A sum of squares for the Ising model in a tilted field on a tetrahedron

Each site has a spin ½ with Pauli matrices X, Y, Z, and a string is a product of these. Enclose the lowest eigenvalue E₀ of
  (a) H = 2Z₁Z₂ + 2Z₁Z₃ + 2Z₁Z₄ + 2Z₂Z₃ + 2Z₂Z₄ + 2Z₃Z₄ − X₁ − X₂ − X₃ − X₄ − Z₁ − Z₂ − Z₃ − Z₄
  (b) H = −3Z₁Z₂ − 3Z₁Z₃ − 3Z₁Z₄ − 3Z₂Z₃ − 3Z₂Z₄ − 3Z₃Z₄ − 4X₁ − 4X₂ − 4X₃ − 4X₄ − Z₁ − Z₂ − Z₃ − Z₄

Bounds are rounded outwards (lower ones down, upper ones up). Percentages come from the rounded numbers as printed.

(a) Giving each term its own lowest eigenvalue, E₀ ≥ −20. The aim is to write the energy as a constant plus squares A†A, whose means cannot be negative. H is unchanged by the site permutations (1 2 3 4) and (1 2). Average the ground state over the group that these generate, and write ≃ between operators that then have equal means. Then H ≃ 12Z₁Z₂ − 4X₁ − 4Z₁. In A†A, two strings with real coefficients leave a cross term only if they commute, and a relative factor i reverses that. Take
  A₁ = 10 + 5Z₁Z₂ + 5Z₁Z₃ + 6Z₁Z₄ − 7X₁ − 3Z₁ − iY₄ − iY₁Z₄ + iZ₂Y₄ + iZ₃Y₄
    A₁†A₁ = 248 + 100Z₁Z₂ + 100Z₁Z₃ + 106Z₁Z₄ − 152X₁ − 60Z₁ + 52Z₂Z₃ + 60Z₂Z₄ − 32Z₂ − 10X₁Z₂Z₄ + 60Z₃Z₄ − 32Z₃ − 10X₁Z₃Z₄ − 36Z₄ − 12Z₁X₄ + 12Z₁Z₂X₄ + 12Z₁Z₃X₄ + 6X₁Z₄ ≃ 248 + 478Z₁Z₂ − 152X₁ − 160Z₁ + 4Z₁Z₂X₃ − 6Z₁X₂
Let W = A₁†A₁, and compare it with the energy term by term:
operator | coefficient in W | in 40H
Z₁Z₂ | 478 | 480
X₁ | −152 | −160
Z₁ | −160 | −160
Z₁Z₂X₃ | 4 | 0
Z₁X₂ | −6 | 0
1 | 248 | 0
So 40H ≃ W − 248 + 2Z₁Z₂ − 8X₁ − 4Z₁Z₂X₃ + 6Z₁X₂. As ⟨W⟩ ≥ 0 and no string's mean exceeds 1 in size, E₀ ≥ (−248 − 2 − 8 − 4 − 6)/40 = −67/10 = −6.7.

For an upper bound, take these blocks side by side (unnormalized, with Z = 1 on ↑):
  2|↑↑⟩ + 3|↑↓⟩ + 3|↓↑⟩ + |↓↓⟩ on sites 1 and 3, with ⟨X₁⟩ = ⟨X₃⟩ = 18/23, ⟨Z₁⟩ = ⟨Z₃⟩ = 3/23, ⟨Z₁Z₃⟩ = −13/23
  3|↑↑⟩ + 6|↑↓⟩ + 6|↓↑⟩ + 2|↓↓⟩ on sites 2 and 4, with ⟨X₂⟩ = ⟨X₄⟩ = 12/17, ⟨Z₂⟩ = ⟨Z₄⟩ = 1/17, ⟨Z₂Z₄⟩ = −59/85
A term's mean is the product of its parts' means in the blocks. This gives ⟨H⟩ = 2·(3/23)·(1/17) + 2·(−13/23) + 2·(3/23)·(1/17) + 2·(1/17)·(3/23) + 2·(−59/85) + 2·(3/23)·(1/17) − 18/23 − 12/17 − 18/23 − 12/17 − 3/23 − 1/17 − 3/23 − 1/17 ≤ −5.8127.

Hence −6.7 ≤ E₀ ≤ −5.8127, a gap of 15% of the trial energy's depth below the spectrum's mean (at 0). Numerically (uncertified) E₀ ≈ −6.2534, so the lower bound has 50% of the slack.

(b) Term by term, E₀ ≥ −38. Average as before. Then H ≃ −18Z₁Z₂ − 16X₁ − 4Z₁. Take
  A₁ = 10 − 2Z₁Z₄ − 3Z₂Z₄ − 2Z₃Z₄ − 5X₄ − 2Z₄ + iY₁ + iY₂ + iY₃ − iY₄
    A₁†A₁ = 150 − 40Z₁Z₄ − 60Z₂Z₄ − 40Z₃Z₄ − 96X₄ − 50Z₄ + 12Z₁Z₂ + 8Z₁Z₃ + 8Z₁ − 4X₁Z₄ + 4Z₁X₄ + 12Z₂Z₃ + 12Z₂ − 6X₂Z₄ + 6Z₂X₄ + 8Z₃ − 4X₃Z₄ + 4Z₃X₄ + 2Y₁Y₂ + 2Y₁Y₃ − 2Y₁Y₄ + 2Y₂Y₃ − 2Y₂Y₄ − 2Y₃Y₄ ≃ 150 − 108Z₁Z₂ − 96X₁ − 22Z₁
Let W = A₁†A₁:
operator | in W | in 6H
Z₁Z₂ | −108 | −108
X₁ | −96 | −96
Z₁ | −22 | −24
1 | 150 | 0
So 6H ≃ W − 150 − 2Z₁. Thus E₀ ≥ (−150 − 2)/6 = −76/3 ≥ −25.3334.

For an upper bound, take these blocks side by side:
  5|↑⟩ + |↓⟩ on site 1, with ⟨X₁⟩ = 5/13, ⟨Z₁⟩ = 12/13
  5|↑⟩ + |↓⟩ on site 2, with ⟨X₂⟩ = 5/13, ⟨Z₂⟩ = 12/13
  5|↑⟩ + |↓⟩ on site 3, with ⟨X₃⟩ = 5/13, ⟨Z₃⟩ = 12/13
  5|↑⟩ + |↓⟩ on site 4, with ⟨X₄⟩ = 5/13, ⟨Z₄⟩ = 12/13
This gives ⟨H⟩ = −3·(12/13)·(12/13) − 3·(12/13)·(12/13) − 3·(12/13)·(12/13) − 3·(12/13)·(12/13) − 3·(12/13)·(12/13) − 3·(12/13)·(12/13) − 4·(5/13) − 4·(5/13) − 4·(5/13) − 4·(5/13) − 12/13 − 12/13 − 12/13 − 12/13 = −4256/169 ≤ −25.1834.

Hence −25.3334 ≤ E₀ ≤ −25.1834, a gap of 0.60% of the trial energy's depth below the spectrum's mean (at 0). Numerically E₀ ≈ −25.2534, so the lower bound has 53% of the slack.